A pentagon in the magnetic field B = 1

The vertices are (0, 0), (9, 1), (5, 4), (4, 4) and (1, 3). Bound the lowest eigenvalue λ₁ of the continuum (−i∇ − A)², with curl A = B and hard walls.

Bounds, including that on |A|, are rounded outwards (lower ones down, upper ones up). Percentages come from the printed bounds.

The flux is 1×21.5/2π = 3.42 quanta. Take A = B(0.1x − 0.8y + 1.3, 0.2x − 0.1y − 0.9).

corner | A/B | squared
(0, 0) | (1.3, −0.9) | 2.5
(9, 1) | (1.4, 0.8) | 2.6
(5, 4) | (−1.4, −0.3) | 2.05
(4, 4) | (−1.5, −0.5) | 2.5
(1, 3) | (−1, −1) | 2

So |A| ≤ 1.62B, and by the triangle inequality no √λₙ moves faster than 1.62 per unit of B. If the bound so carried for level n exceeds Ritz value n − 1, Lehmann–Goerisch restores tight lower bounds below n. Each step thus spends at least one level. At B = 0, where Lehmann–Goerisch starts the chain from Liu's bound on a higher level, 1.1794 ≤ λ₁ ≤ 1.1795. Each row carries one bound to the next field, checks it against the Ritz value below it, and encloses λ₁ there.

at the old B | new B | carried bound | Ritz | λ₁
λ₂₃ ≥ 16.76 | 0.01 | (√16.76 − 0.0162)² ≥ 16.62 | λ₂₂ ≤ 16.28 | 1.179 to 1.180
λ₂₁ ≥ 15.85 | 0.05 | (√15.85 − 0.0648)² ≥ 15.33 | λ₂₀ ≤ 14.96 | 1.180 to 1.181
λ₂₀ ≥ 14.85 | 0.06 | (√14.85 − 0.0162)² ≥ 14.72 | λ₁₉ ≤ 14.41 | 1.180 to 1.181
λ₁₉ ≥ 14.30 | 0.08 | (√14.30 − 0.0324)² ≥ 14.05 | λ₁₈ ≤ 13.78 | 1.181 to 1.182
λ₁₈ ≥ 13.68 | 0.11 | (√13.68 − 0.0486)² ≥ 13.32 | λ₁₇ ≤ 13.13 | 1.182 to 1.183
λ₁₇ ≥ 13.02 | 0.14 | (√13.02 − 0.0486)² ≥ 12.67 | λ₁₆ ≤ 12.53 | 1.184 to 1.185
λ₁₆ ≥ 12.41 | 0.2 | (√12.41 − 0.0972)² ≥ 11.73 | λ₁₅ ≤ 11.63 | 1.190 to 1.191
λ₁₅ ≥ 11.54 | 0.26 | (√11.54 − 0.0972)² ≥ 10.88 | λ₁₄ ≤ 10.74 | 1.197 to 1.198
λ₁₃ ≥ 10.46 | 0.35 | (√10.46 − 0.1458)² ≥ 9.538 | λ₁₂ ≤ 9.479 | 1.212 to 1.213
λ₁₂ ≥ 9.427 | 0.4 | (√9.427 − 0.081)² ≥ 8.936 | λ₁₁ ≤ 8.832 | 1.222 to 1.223
λ₁₁ ≥ 8.806 | 0.43 | (√8.806 − 0.0486)² ≥ 8.519 | λ₁₀ ≤ 8.439 | 1.228 to 1.229
λ₁₀ ≥ 8.400 | 0.52 | (√8.400 − 0.1458)² ≥ 7.576 | λ₉ ≤ 7.460 | 1.251 to 1.252
λ₉ ≥ 7.445 | 0.56 | (√7.445 − 0.0648)² ≥ 7.095 | λ₈ ≤ 6.999 | 1.262 to 1.263
λ₈ ≥ 6.984 | 0.7 | (√6.984 − 0.2268)² ≥ 5.836 | λ₇ ≤ 5.737 | 1.308 to 1.309
λ₇ ≥ 5.726 | 0.73 | (√5.726 − 0.0486)² ≥ 5.495 | λ₆ ≤ 5.416 | 1.319 to 1.320
λ₆ ≥ 5.409 | 0.84 | (√5.409 − 0.1782)² ≥ 4.611 | λ₅ ≤ 4.529 | 1.363 to 1.364
λ₅ ≥ 4.523 | 0.91 | (√4.523 − 0.1134)² ≥ 4.053 | λ₄ ≤ 3.985 | 1.394 to 1.395
λ₄ ≥ 3.979 | 1 | (√3.979 − 0.1458)² ≥ 3.418 | λ₃ ≤ 2.902 | 1.43812 to 1.43816

After 18 steps with 571 quintic functions (4.9 s), 1.43812 ≤ λ₁ ≤ 1.43816, a width of 0.015% of the magnetic shift, which is about 1.43816 − 1.1794 = 0.25876. Also 2.047 ≤ λ₂ ≤ 2.048 and 2.900 ≤ λ₃ ≤ 2.902. The Landau bound λ₁ ≥ B reaches 70% of λ₁, and the diamagnetic bound, which is the field-free 1.1794, reaches 82%. Uncertified, the field-free state has the position covariance C ≈ [1.14, 0.093; 0.093, 0.375], so its shift B² det C/tr C ≈ 0.276 in the best linear gauge is 1.07 times the true one.